Order of two Bloch levels at k = (1/2, 1/2) in a centred rectangular lattice with plane group c2mm

A particle in the infinite continuum has H = −∇² + V, with

V = −2.5 C₁ + 1.5 C₂
C₁ = cos x cos y
C₂ = cos 2y

The coordinates are the phases bᵢ·r of the conventional cell's reciprocal basis, so ∇² = ∂x² + 2∂y², with energies in units of ħ²b₁²/2m. Reciprocal vectors G = (h, j) have integer entries with h + j even, and |G|² = h² + 2j².

At Bloch vector k = (1/2, 1/2), sector A is odd under (x, y) → (−x, −y). Sector B is even under (−x, −y). Bound their lowest levels, E_A and E_B, and Δ = E_B − E_A.

Bounds are rounded outwards (lower ones down, upper ones up). Percentages, and bounds on Δ for this V, come from the printed numbers.

Term by term V ≥ −(2.5×1 + 1.5×1) = −4, and subdividing the cell proves V ≥ v = −2.03.

Sector A has symmetrized waves of kinetic energy 0.75, 2.75, 4.75, …, of which seven are needed.

function | kinetic energy t | mean square
f₁ = sin(x/2 + y/2) | 0.75 | 1/2
f₂ = sin(3x/2 − y/2) | 2.75 | 1/2
f₃ = sin(x/2 − 3y/2) | 4.75 | 1/2
f₄ = sin(3x/2 + 3y/2) | 6.75 | 1/2
f₅ = sin(x/2 + 5y/2) | 12.75 | 1/2
f₆ = sin(3x/2 − 5y/2) | 14.75 | 1/2
f₇ = sin(x/2 − 7y/2) | 24.75 | 1/2

C₁f₁ = −(1/4) f₁ + (1/4) f₂ − (1/4) f₃ + (1/4) f₄
C₂f₁ = (1/2) f₃ + (1/2) f₅
Vf₁ = 0.625 f₁ − 0.625 f₂ + 1.375 f₃ − 0.625 f₄ + 0.75 f₅
C₁f₃ = −(1/4) f₁ + (1/4) f₂ − (1/4) f₅ + (1/4) f₆
C₂f₃ = (1/2) f₁ + (1/2) f₇
Vf₃ = 1.375 f₁ − 0.625 f₂ + 0.625 f₅ − 0.625 f₆ + 0.75 f₇

So f₁ has energy θ = 0.75 + 0.625 = 1.375, and squared couplings (after normalization) w₂ = 0.625² = 0.390625, w₃ = 1.375² = 1.890625, w₄ = 0.625² = 0.390625 and w₅ = 0.75² = 0.5625. Orthogonal to f₁ and f₃, H ≥ t + v ≥ 2.75 − 2.03 = 0.72. So E = 0.28 is a lower bound if the Schur complement of H − E on f₁ and f₃ is nonnegative. Each other function lowers that by at most the product of its couplings over t + v − E, which leaves 1/2 × [[a, b], [b, c]], with
a = 1.095 − 0.390625/0.44 − 0.390625/4.44 − 0.5625/10.44 ≥ 0.065
c = 4.47 − 0.390625/0.44 − 0.390625/10.44 − 0.390625/12.44 − 0.5625/22.44 ≥ 3.488
|b| = |1.375 − 0.390625/0.44 − 0.46875/10.44| ≤ 0.443
As a > 0 and ac ≥ b², E_A ≥ 0.28. From above, f₁ + u f₃ has energy (1.375 + 2.75 u + 4.75 u²)/(1 + u²), and u = −0.36 gives E_A ≤ 0.89.

Sector B starts at t = 0.75, 2.75, 4.75, …, of which eight are needed.

function | t | mean square
g₁ = cos(x/2 + y/2) | 0.75 | 1/2
g₂ = cos(3x/2 − y/2) | 2.75 | 1/2
g₃ = cos(x/2 − 3y/2) | 4.75 | 1/2
g₄ = cos(5x/2 + y/2) | 6.75 | 1/2
g₅ = cos(3x/2 + 3y/2) | 6.75 | 1/2
g₆ = cos(5x/2 − 3y/2) | 10.75 | 1/2
g₇ = cos(x/2 + 5y/2) | 12.75 | 1/2
g₈ = cos(3x/2 − 5y/2) | 14.75 | 1/2

C₁g₁ = (1/4) g₁ + (1/4) g₂ + (1/4) g₃ + (1/4) g₅
C₂g₁ = (1/2) g₃ + (1/2) g₇
Vg₁ = −0.625 g₁ − 0.625 g₂ + 0.125 g₃ − 0.625 g₅ + 0.75 g₇
C₁g₂ = (1/4) g₁ + (1/4) g₃ + (1/4) g₄ + (1/4) g₆
C₂g₂ = (1/2) g₅ + (1/2) g₈
Vg₂ = −0.625 g₁ − 0.625 g₃ − 0.625 g₄ + 0.75 g₅ − 0.625 g₆ + 0.75 g₈

Here θ = 0.75 − 0.625 = 0.125, and w₂ = 0.625² = 0.390625, w₃ = 0.125² = 0.015625, w₅ = 0.625² = 0.390625 and w₇ = 0.75² = 0.5625. Keeping g₁ and g₂, with E = −0.116 below 4.75 − 2.03:
a = 0.241 − 0.015625/2.836 − 0.390625/4.836 − 0.5625/10.836 ≥ 0.1028
c = 2.866 − 0.390625/2.836 − 0.953125/4.836 − 0.390625/8.836 − 0.5625/12.836 ≥ 2.4431
|b| = |−0.625 + 0.078125/2.836 + 0.46875/4.836| ≤ 0.5006
As a > 0 and ac ≥ b², E_B ≥ −0.116. From above, g₁ + u g₂ has energy (0.125 − 1.25 u + 2.75 u²)/(1 + u²), and u = 0.23 gives E_B ≤ −0.016.

So far −1.006 ≤ Δ ≤ −0.296, which already puts B lower. Now let P project on a sector's n functions of least kinetic energy, listed above or not. Ritz's upper bound ignores the rest. Schur's lower bound keeps the couplings to them, but lowers V to −2.03 among them. Aronszajn's lowers W = V + 2.03 ≥ 0 to WP(PWP)⁻¹PW, and also bounds the second level, which Temple's inequality needs.

sector | n | Ritz (upper) | Schur | Aronszajn | Temple | (upper − best lower)/splitting | time
A | 1 | 1.38 | 0.00 | 0.29 | no bound | 131% | 3 ms
A | 3 | 0.806 | 0.713 | 0.719 | 0.352 | 10% | 3 ms
A | 8 | 0.750 | 0.737 | 0.738 | 0.646 | 1.4% | 3 ms
A | 18 | 0.739641 | 0.739613 | 0.739613 | 0.738980 | 0.0034% | 3 ms
A | 40 | 0.73961496 | 0.73961495 | 0.73961495 | 0.73961474 | 1.2×10⁻⁶% | 5 ms
B | 1 | 0.13 | −0.37 | −0.27 | −1.13 | 48% | 3 ms
B | 3 | −0.016 | −0.117 | −0.107 | −0.362 | 11% | 3 ms
B | 8 | −0.0890 | −0.0913 | −0.0912 | −0.1021 | 0.26% | 3 ms
B | 18 | −0.090958 | −0.090997 | −0.090997 | −0.091556 | 0.0047% | 4 ms
B | 40 | −0.09099502 | −0.09099503 | −0.09099503 | −0.09099521 | 1.2×10⁻⁶% | 5 ms

Hence −0.83060999 ≤ Δ ≤ −0.83060997, and B is lower. Among all the levels at this k (uncertified), E_A is band 2 and E_B is band 1.

First-order perturbation theory gives Δ = −1.25. Second order gives 1.375 − 0.390625/2 − 1.890625/4 − 0.390625/6 − 0.5625/12 ≈ 0.595 for A, which is provably too low, by about 17% of |Δ|. For B it gives 0.125 − 0.390625/2 − 0.015625/4 − 0.390625/6 − 0.5625/12 ≈ −0.186, which is provably too low, by about 11% of |Δ|.

By Hellmann–Feynman, ⟨C⟩ is a level's slope in that term's amplitude. The means in the converged states are uncertified, and the last column is proved.

term | mean in f₁ | in state A | in g₁ | in state B | Δ without the term
C₁ | −1/4 | 0.01 | 1/4 | 0.37 | [−0.000001, 0.000001]
C₂ | 0 | −0.30 | 0 | −0.05 | [−1.22, −1.21]